14 s and d bosons between the O(6) and SU(3) limits: the lowest L = 8 level

In the interacting boson model of a nucleus, 14 bosons occupy one s and five d states. With n_d the number of d bosons, d̃_m = (−1)^m d_(−m) and T_k = [d† × d̃] coupled to rank k,
H = −Q·Q, Q = d†s + s†d̃ − 0.4 (√7/2) T₂,
in units of the quadrupole strength. Bound E, the lowest energy with angular momentum L = 8.

After allowing for any numerical error, bounds are rounded outwards (lower ones down, upper ones up), and gaps come from the printed numbers. In the pair matrices, diagonal elements are rounded down, and the others away from zero.

Q = 0.6 Q′ + 0.4 Q″ mixes generators of O(6) and SU(3), so Q·Q = 0.6 Q′·Q′ + 0.4 Q″·Q″ − 0.42 T₂·T₂. In the labels σ of O(6) and τ of O(5), Q′·Q′ = σ(σ + 4) − τ(τ + 3), while Q″·Q″ = C/2 − 3L(L + 1)/8 with the SU(3) Casimir C = λ² + μ² + λμ + 3λ + 3μ, and T₂·T₂ = [4n_d(n_d + 5) − 4τ(τ + 3) + L(L + 1)]/14. So at L = 8, H = f − 0.6 σ(σ + 4) − 0.2 C, with f = 0.6 n_d + 0.12 n_d² + 0.48 τ(τ + 3) + 12.96, and E is at least the sum of the parts' minima. This L allows τ = 4, 5, 6, 7, 8, … with n_d = τ, τ + 2, …, and f is least at n_d = 4, τ = 4. With σ ≤ 14 and C ≤ 28·31 (at λ = 28, μ = 0), E ≥ 30.72 − 151.2 − 173.6 ≥ −294.08. The first two parts both conserve τ, and together are tridiagonal in n_d, since σ(σ + 4) = 14·18 − P†P with P = d̃·d̃ − s². At τ = 4 the diagonal is (−66.48, −67.68, −58.32, −38.4, −7.92, 33.12) and the off-diagonal −0.6·(√2340, √3360, √3060, √1824, √420), with no eigenvalue below −114.79. Next, τ = 5 has none below −108.13, τ = 6 none below −100.29 and τ = 7 none below −91.27, nor do the remaining τ. So E ≥ −114.79 − 173.6 ≥ −288.39.

H is also a sum over 91 pairs, once one-body terms are shared among 13 partners. On the pair states (s², d²) of spin 0, (sd, d²) of spin 2 and d² of spin 4, the pair Hamiltonian, rounded so that its lowest eigenvalues can only fall, is [−0.7693, −4.4722; −4.4722, −0.757], [−2.4831, 1.4967; 1.4967, −0.077] and −0.357, with lowest eigenvalues ≥ −5.2354, −3.2004 and −0.357. So E ≥ 91·(−5.2354) ≥ −476.43. Fixing ⟨L·L⟩ = 72 gives −304.90. That optimum is no state, since its unrounded moments give ⟨|d†s − s†d̃|²⟩ ≈ −207 and ⟨T₃·T₃⟩ ≈ −33.

Squares of one-body operators can't be negative, so they can be subtracted from H first, as can any multiple of L·L − 72, which vanishes in this sector. The best choice, rounded, is O₁†·O₁ + 0.28 T₃·T₃ + 0.32 (L·L − 72), with O₁ = −0.23 d†s + 0.3 s†d̃ + 0.03 (√7/2) T₂. The pair matrices become [−0.5568, −4.1636; −4.1636, 3.7473], [−2.5781, 1.4928; 1.4928, 1.2791] and −3.0905, with lowest eigenvalues ≥ −3.0917, −3.0884 and −3.0905. So E ≥ 91·(−3.0917) ≥ −281.35. Unrounded, the bound is −281.17. Reoptimized, it falls to −282.40 without the squares of rank 2 and −281.57 without T₃·T₃, while any other one kind can be left out to these digits.

The lowest L = 8 states of the three symmetry limits, and diagonalization (351 states), give upper bounds. The relaxations' moments are uncertified.
source | bound on E | ⟨n_d⟩ | ⟨n_d²⟩ | ⟨Q·Q⟩
U(5) vibrator | ≤ −136.07 | 4.00 | 16.00 | 136.08
O(6) γ-soft rotor | ≤ −230.15 | 7.00 | 52.00 | 230.16
SU(3) rotor | ≤ −262.81 | 9.43 | 91.85 | 262.81
diagonalization | ≤ −273.31 | 8.03 | 67.51 | 273.31
with squares (40 ms) | ≥ −281.17 | 7.74 | 69.14 | 281.16
pairs and L·L (20 ms) | ≥ −304.90 | 7.37 | 103.20 | 304.89
So −281.17 ≤ E ≤ −273.31, with the lower bound from the unrounded squares, which aren't printed. Relative to the quadrupole energy 273.31, the gaps are 7.6% for the separate Casimirs, 5.5% for the tridiagonal bound, 12% for pairs with ⟨L·L⟩ fixed and 2.9% with squares. Those last two fix only the mean of L·L, and mixing 18/203 of the true L = 28 level into the L = 0 one meets that at the energy (18/203)·(−32.48) + (185/203)·(−299.50) ≈ −275.82, which no positivity condition could exclude.

Two lower bounds and the upper bound, for even L up to 8:
L | tridiagonal | with squares | E ≤
0 | −316.72 | −303.76 | −299.50
2 | −313.46 | −301.91 | −297.28
4 | −307.66 | −297.56 | −292.11
6 | −299.31 | −290.68 | −284.09
8 | −288.39 | −281.17 | −273.31
E(2) − E(0) lies between −2.41 and 6.48, so these bounds don't order the two.